Barta's bound for the XY model on a ring of 4 diamonds

For 12 spins 1/2, H = Σ (−SᵢˣSⱼˣ − SᵢʸSⱼʸ) over 20 bonds: the path 1–2–…–12, 1–3, 1–11, 1–12, 2–4, 4–6, 5–7, 7–9, 8–10, 10–12. Bound the lowest energy E with total Sᶻ = 0, and the step from E to the lowest energy with Sᶻ = 1.

Bounds are rounded outwards (lower ones down, upper ones up) unless marked “about”, and the stars' minima are rounded down. Errors and the step's range come from the printed bounds.

Every exchange element is −1/2, though the graph has odd loops, so E ≥ min Hψ/ψ for any ψ > 0 on the 924 configurations with 6 spins down. If a counts antiparallel bonds, ψ = 1 has Hψ/ψ = −0.5a. As a is at most 14 and averages 20×2×6×6/(12×11) = 120/11, −7 ≤ E ≤ −5.454.

Take ψ = tᵃ with t = 1.11. Exchanging an antiparallel bond's spins adds −½t^(the change in a) to the diagonal energy. The worst configuration at each a:
a | configurations | down spins of the worst | Hψ/ψ
14 | 64 | {1,2,5,6,8,10} | −½(2 + 12t⁻¹) ≥ −6.406
13 | 160 | {1,2,4,5,8,10} | −½(3t + 3 + 6t⁻¹ + t⁻³) ≥ −6.234
12 | 176 | {1,2,5,7,8,11} | −½(8t + 4) ≥ −6.440
11 | 192 | {1,2,3,5,8,9} | −½(2t³ + 4t + 1 + 2t⁻¹ + 2t⁻³) ≥ −5.720
10 | 128 | {1,2,3,5,7,8} | −½(3t³ + 4t + 2 + t⁻¹) ≥ −5.722
9 | 64 | {1,2,3,4,7,8} | −½(3t³ + 2t + 1 + 3t⁻¹) ≥ −5.013
8 | 84 | {1,2,3,7,8,9} | −½(8t³) ≥ −5.471
7 | 32 | {1…5,7} | −½(2t³ + 3t + 1 + t⁻³) ≥ −3.899
6 | 16 | {2,4…8} | −½(4t³ + 2) ≥ −3.736
4 | 8 | {1…6} | −½(4t³) ≥ −2.736
So E ≥ −6.440. Raising t worsens the row a = 12, and lowering it a = 14. Numerically, those values of a hold 27% and 15% of the true state's weight.

For comparison, a star of d bonds with Sᶻ = m has its lowest level at −Δ/4 − ½√((d+1)²/4 + (Δ² − 1)m²) if |m| ≤ (d − 1)/2, where Δ = 0 is the zz coupling. Its polarized states, at Δd/4, lie higher. H is half the sum of the stars of 3 and 4 bonds around every site, with the minima −4/4 and −½√(2.5² − 1×0.5²), so E ≥ ½(−8×1 − 4×1.225) = −6.45.

The eigenvector certifies −5.90139 ≤ E ≤ −5.90138. Barta's and Rayleigh's bounds, each optimized, with parameters counted after symmetry and errors relative to that upper end:
  tᵃ (1 parameter): −6.425 (8.9%) and −5.827 (1.3%)
  a factor per bond (2 parameters): −6.341 (7.4%) and −5.853 (0.82%)
  + pairs at distance 2 (4 parameters): −6.153 (4.3%) and −5.8963 (0.086%)
  + all pairs (5 parameters): −5.915 (0.23%) and −5.90133 (<0.001%)
Rayleigh's best t is about 1.218, and at its unrounded value Barta's bound is about −7.2.

With 5 spins down, such functions give [−5.775, −5.73646]. So by them alone the step lies between −5.775 + 5.90133 = 0.12633 and −5.73646 + 5.915 = 0.17854. That sector's eigenvector certifies [−5.73665, −5.73664], and the two eigenvectors narrow the difference to [0.16473, 0.16475].